Hydrogen in a hard sphere with an electric field and a magnetic field

In atomic units and without spin, H = ½(p + A)² − 1/r + 0.4z, with A = 0.45(−y, x, 0), in the continuum ball r < 4, with ψ = 0 at its wall. Enclose E, the lowest level with L_z = 0. Levels are counted within that sector.

Bounds are rounded outwards (lower ones and floors down, upper ones up). Gaps come from the printed numbers.

Split off U = 0.4z + 0.10125(x² + y²), which is at least −1.6 in the ball. The rest, including 0.45L_z, separates, and local energies bound its first levels:
level | orbital | at least | with U = −1.6
1 | 1s | −0.4833 | −2.0833
2 | 2p | 0.1435 | −1.4565
3 | 2s | 0.4202 | −1.1798
4 | 3d | 0.6213 | −0.9787
5 | 4f | 1.1430 | −0.4570
6 | 3p | 1.2615 | −0.3385
7 | 5g | 1.7299 | 0.1299

Try f = (4 − r)Y(0, 0), where Y(ℓ, m) are normalized spherical harmonics with Condon–Shortley signs.
  zY(0, 0) = r[(√3/3)Y(1, 0)], and ⟨r⟩ = 2.
  (x² + y²)Y(0, 0) = r²[(2/3)Y(0, 0) − (2√5/15)Y(2, 0)], and ⟨r²⟩ = 32/7.
With ⟨½p²⟩ = 5/16 and ⟨1/r⟩ = 5/8, E ≤ 0.3125 − 0.625 + 54/175 ≤ −0.0039, and the variance is 0.6164. Temple's bound E ≥ ⟨H⟩ − variance/(ρ − ⟨H⟩) needs a floor ρ under level 2 but above ⟨H⟩, and −1.4565 is too low.

To raise it, replace U by sU − 1.6(1 − s), so that every level rises with s. A floor ρ for one level then stays valid at larger s. There, each negative root of (H − ρ)v = μ(H − ρ)²v in a basis gives a floor ρ + 1/μ for one of the levels below (Lehmann). With 105 polynomials, and each s chosen beforehand from their Ritz values:
s | floor used | new floors, from level 1 | seconds, given the matrices
0.25 | 0.1299 for level 7 | −1.6584, −1.0550, −0.6687, −0.5083, 0.0249, 0.1132 | 0.005
0.55 | 0.0249 for level 5 | −1.1835, −0.6584, −0.0414, 0.0085 | 0.005
1 | −0.0414 for level 3 | −0.5594, −0.1055 | 0.005
With ρ = −0.1055 as the floor for level 2, the single function f still gives nothing. Four orthogonal functions, each normalized, do better:
function | row of H | row of H² | coefficient
(4 − r)Y(0, 0) | −0.0039, 0.5348, 0.4938, −0.1666 | 0.6164, 0.5927, 0.3206, −0.0187 | 5
(4 − r)(r − 2)Y(0, 0) | 0.5348, 0.7975, 0.3266, −0.1764 | 0.5927, 2.2323, 0.8333, −0.3149 | −1
r(4 − r)Y(1, 0) | 0.4938, 0.3266, 0.4888, 0.5333 | 0.3206, 0.8333, 1.1885, 0.7257 | −3
r²(4 − r)Y(2, 0) | −0.1666, −0.1764, 0.5333, 1.1427 | −0.0187, −0.3149, 0.7257, 2.8532 | 1
That mixture has ⟨H⟩ ≈ −16.4735/36 ≈ −0.4576, ⟨H²⟩ ≈ 16.7354/36 ≈ 0.4649 and variance 0.256, so −1.19 ≤ E ≤ −0.45.

Lehmann's lower bound is Temple's for the best mixture. Here it and Ritz's upper bound use polynomials in r, x, y and z that vanish at the wall, and Δ ≈ 0.454 is the distance to level 2.
degree | functions | Lehmann from −0.1055 | Ritz | gap/Δ | seconds, given the matrices
1 | 1 | no bound | −0.0039 | – | 0.004
2 | 3 | −1.5 | −0.3 | 2.6 | 0.004
3 | 6 | −0.76 | −0.51 | 0.55 | 0.005
4 | 10 | −0.578 | −0.549 | 0.064 | 0.004
5 | 15 | −0.5610 | −0.5574 | 0.0079 | 0.005
7 | 28 | −0.559359 | −0.559290 | 1.5e-4 | 0.005
9 | 45 | −0.5593337 | −0.5593297 | 8.8e-6 | 0.006
11 | 66 | −0.559330225 | −0.559330133 | 2.0e-7 | 0.01
The first floor, −1.4565, is below E itself.

The best function has ⟨z⟩ ≈ −1.23 (f has 0) and ⟨x² + y²⟩ ≈ 1.33 (f has 3.05), and its largest weights are 0.6547 on Y(0, 0), 0.2541 on Y(1, 0), 0.0736 on Y(2, 0), 0.0149 on Y(3, 0) and 0.0023 on Y(4, 0) (uncertified).

Scaling the applied fields:
factor | steps in s | level 2's floor before | after | lower | upper
0.1 | 1 | −0.0165 | 0.1373 | −0.483640 | −0.483639
0.3 | 2 | −0.3365 | 0.0966 | −0.486930 | −0.486929
0.7 | 4 | −0.9765 | −0.0654 | −0.511175 | −0.511173
1 | 3 | −1.4565 | −0.1055 | −0.559331 | −0.559330
1.3 | 7 | −1.9365 | −0.1633 | −0.646055 | −0.646054